Young-diagram inequalities for the SU(3) chain of linked squares

For each n ∈ ℤ, the sites aₙ, bₙ, cₙ and dₙ have three states (colours), P swaps two sites, and

H = Σₙ [2 [P(aₙ, bₙ) + P(aₙ, cₙ) + P(bₙ, dₙ) + P(cₙ, dₙ)] + 3 P(dₙ, aₙ₊₁)].

Bound the ground-state energy per cell, e, in exact rationals.

Bounds and percentage ranges are rounded outwards (lower ends down, upper ends up), but values after ≈ are rounded to the nearest. The gap and percentages come from the printed bounds.

Averaged over n, let x = ⟨P(aₙ, bₙ) + P(aₙ, cₙ) + P(bₙ, dₙ) + P(cₙ, dₙ)⟩/4 and y = ⟨P(dₙ, aₙ₊₁)⟩, so that e = 8x + 3y. A block here is two groups of sites, with one coupling inside each and one between them. The sum P(A) of all swaps in a group equals Σ(column − row) over the boxes of its Young diagram, which has at most three rows and is written by row lengths. The swaps across are P(A; B) = P(A ∪ B) − P(A) − P(B), and α⊗β → γ gives the diagrams of A, B and A ∪ B. A block's lowest level, averaged over its images under the lattice's symmetries, is a linear inequality on the means, and a linear program combines these.

Single bonds give x ≥ −1 and y ≥ −1, so e ≥ −8 − 3 = −11. Such blocks of three gain nothing in x and y alone.

Blocks of four sites:
- P(a₁, d₁; b₁, c₁) is least for [11]⊗[2] → [211], at −2 + 1 − 1 = −2, tied with [2]⊗[11] → [211] and [2]⊗[2] → [22], so x ≥ −1/2 (the last optimum had −1).
Then e = 8x + 3y ≥ −4 − 3 = −7. An optimal point is x = −1/2, y = −1. Such blocks of five or six gain nothing in x and y alone.

Bring in the uncoupled p = ⟨P(bₙ, cₙ)⟩, q = ⟨P(bₙ, aₙ₊₁) + P(cₙ, aₙ₊₁) + P(dₙ, bₙ₊₁) + P(dₙ, cₙ₊₁)⟩/4, r = ⟨P(bₙ, cₙ₊₁) + P(cₙ, bₙ₊₁)⟩/2 and t = ⟨P(bₙ, bₙ₊₁) + P(cₙ, cₙ₊₁)⟩/2, which must cancel in the end:
- 3P(b₁, c₁, a₂; d₁) − P(b₁, c₁, a₂) is least for [21]⊗[1] → [211], at 3(−2 − 0) − 0 = −6, tied with [3]⊗[1] → [31], so 6x + 3y − p − 2q ≥ −6.
- 4P(b₁, c₁, b₂, c₂; d₁, a₂) + P(b₁, c₁, b₂, c₂) + 7P(d₁, a₂) is least for [211]⊗[11] → [222], at 4(−3 + 2 + 1) + (−2) + 7×(−1) = −9, tied with [22]⊗[2] → [222], [31]⊗[11] → [321] and [4]⊗[11] → [411], so 16x + 7y + 2p + 16q + 2r + 2t ≥ −9.
- 2P(c₁, a₂; d₁) − P(c₁, a₂) is least for [11]⊗[1] → [111], at 2(−3 + 1) − (−1) = −3, tied with [2]⊗[1] → [21], so 2x + 2y − q ≥ −3.
- −2P(b₁, c₁; b₂) + P(b₁, c₁) is least for [11]⊗[1] → [21], at −2(0 + 1) + (−1) = −3, tied with [2]⊗[1] → [3], so p − 2r − 2t ≥ −3.
Then e = (7/2)x + (1/4)(6x + 3y − p − 2q) + (1/12)(16x + 7y + 2p + 16q + 2r + 2t) + (5/6)(2x + 2y − q) + (1/12)(p − 2r − 2t) ≥ −7/4 − 3/2 − 3/4 − 5/2 − 1/4 = −27/4 = −6.75. An optimal point is x = −1/2, y = −11/12, p = −1/12, q = 1/6, r = 1, t = 11/24.

All two-group blocks of up to six among seven consecutive sites (ordered a₁, b₁, c₁, d₁, a₂, …), with 11 unknowns, stay at −27/4. The uncoupled p, q, r and t were picked with hindsight, by trying subsets of the means in this program's certificate.

From above, take products of antisymmetrized blocks. A swap is −1 inside one, and between blocks its mean is the chance of equal colours. Periods of 1, 2 and 3 cells were searched.
- Single sites, repeated every cell: give colour 1 to a₁, colour 2 to b₁, c₁ and colour 3 to d₁. Then x = 0 and y = 0, so e ≤ 0.
- Pairs, repeated every cell: antisymmetrize d₁a₂ in colours {1, 2}; give colour 3 to b₁, c₁. Then x = 0 and y = −1, so e ≤ −3.
- Up to three sites, repeated every three cells: antisymmetrize a₁b₁c₁ in a singlet, d₁a₂b₂ in a singlet, c₂d₂a₃ in a singlet and b₃c₃d₃ in a singlet. Then x = (−6×1 + 6×1/3)/12 = −1/3 and y = (−2×1 + 1/3)/3 = −5/9, so e ≤ −13/3 ≈ −4.3333.

Numerically, weighted clusters of 9 sites certify e ≥ −5.880 (1 s for the best cluster tried), and a matrix-product state of bond dimension 32 certifies e ≤ −5.724 (2 s). The gap between the rational bounds −27/4 and −13/3 is 29/12, about 26% of the best upper bound's depth below the infinite-temperature energy of 11/3. By the numerical bounds, the rational lower bound's own error is 36 to 43% of that gap.

The matrix-product state has x = −0.410, y = −0.815, p = 1.000, q = −0.003, r = 0.743 and t = 0.743 (uncertified). Its excess over −27/4 is the sum of each inequality's slack times its multiplier:

inequality | slack | multiplier | product
x ≥ −1/2 | 0.090 | 7/2 | 0.315
6x + 3y − p − 2q ≥ −6 | 0.101 | 1/4 | 0.025
16x + 7y + 2p + 16q + 2r + 2t ≥ −9 | 1.659 | 1/12 | 0.138
2x + 2y − q ≥ −3 | 0.553 | 5/6 | 0.461
p − 2r − 2t ≥ −3 | 1.028 | 1/12 | 0.086

These products, from the rounded means, add up to 1.025.